Antiferromagnetic spin-1 bosons on the square lattice at filling 1

Each site of the infinite square lattice holds any number of spin-1 bosons, with Cartesian components a, b, c, total number n and total spin S. A site has 4 neighbours.
H = −Σ_⟨ij⟩ K_ij + Σ u_i, with K_ij = a_i†a_j + b_i†b_j + c_i†c_j + h.c. and u = 8n(n − 1) + 4(S² − 2n).
Bound e, the lowest energy per site at mean density ⟨n⟩ = 1.

Bounds and percentage ranges are rounded outwards (lower ends down, upper ends up). Gaps and other percentages come from the printed numbers.

Anderson's bound writes H as a sum of overlapping cluster Hamiltonians h, each at least its lowest level. Single bonds need no chemical potential here. Each h conserves N = Σ n, so small N can be diagonalized (levels at or near the minimum are rounded down, to certified floors). For the tail of large N, h is bounded by a sum of one-site floors, since ±K_ij ≤ n_i + n_j, and S² ≥ 0 gives u ≥ −16n + 8n².
A bond has h = −K₁₂ + ¼(u₁ + u₂). For N = 0…4 the lowest levels are 0, −1, −2.0001, −1.25, −0.817. For whole n the floor is 2n² − 5n ≥ 5n − 12 on each end, so h ≥ 5N − 24, which is at least 1 from N = 5 on. So e ≥ 2 × (−2.0001) ≥ −4.001.

Trial states bound e from above. The best Gutzwiller product of one-site states that was found has probabilities P(0), P(1), … ≈ 0.247, 0.509, 0.241, 0.003, <0.001, … with a condensate amplitude of 0.75. From its unrounded amplitudes, on-site energy 0.322 and hopping −2.2706 give e ≤ −1.948. Products of clusters of 2 sites, holding 1/4 of the bonds, give −1.999.

In the table, a cluster's bonds first have equal weights within a class, each with its share of its ends. Then each u, n and bond gets its own weight. The chemical potential is optimized for every entry. Sectors up to the listed N are certified one by one, on symmetric states, which hold the lowest level by Perron–Frobenius. Gaps from the reweighted bounds to −1.999 are relative to T = 2.31, the size of the hopping energy in the cluster product.
clusters | sites | N ≤ | states in the largest sector | e ≥ (equal) | e ≥ (reweighted) | gap | seconds
bonds | 2 | 11 | 2184 | −4.001 | −4.001 | 87% | 0.2
pairs of adjacent bonds | 3 | 8 | 6582 | −2.960 | −2.959 | 42% | 0.5
4-rings | 4 | 10 | 46992 | −2.910 | −2.910 | 39% | 5

At the optimum the 4-site cluster has N = 4, and P(n) ≈ 0.254, 0.494, 0.249, 0.003, <0.001, …, against 0.248, 0.507, 0.241, 0.004, <0.001, … in the cluster product. Thus −2.910 ≤ e ≤ −1.999, and the Gutzwiller bound is too high by 2.2% to 42% of T.

With the hopping scaled by s, using reweighted pairs of adjacent bonds:
s | e ≥ | Gutzwiller e ≤
1/4 | −0.697 | −0.429
1/2 | −1.423 | −0.896
3/4 | −2.178 | −1.401
5/4 | −3.763 | −2.537
3/2 | −4.590 | −3.167
2 | −6.297 | −4.541
As e is concave in s, the true hopping energy at s = 1 is at least (−6.297 + 1.999)/1 = −4.298 and at most (−1.999 + 0.697)/0.75 = −1.736.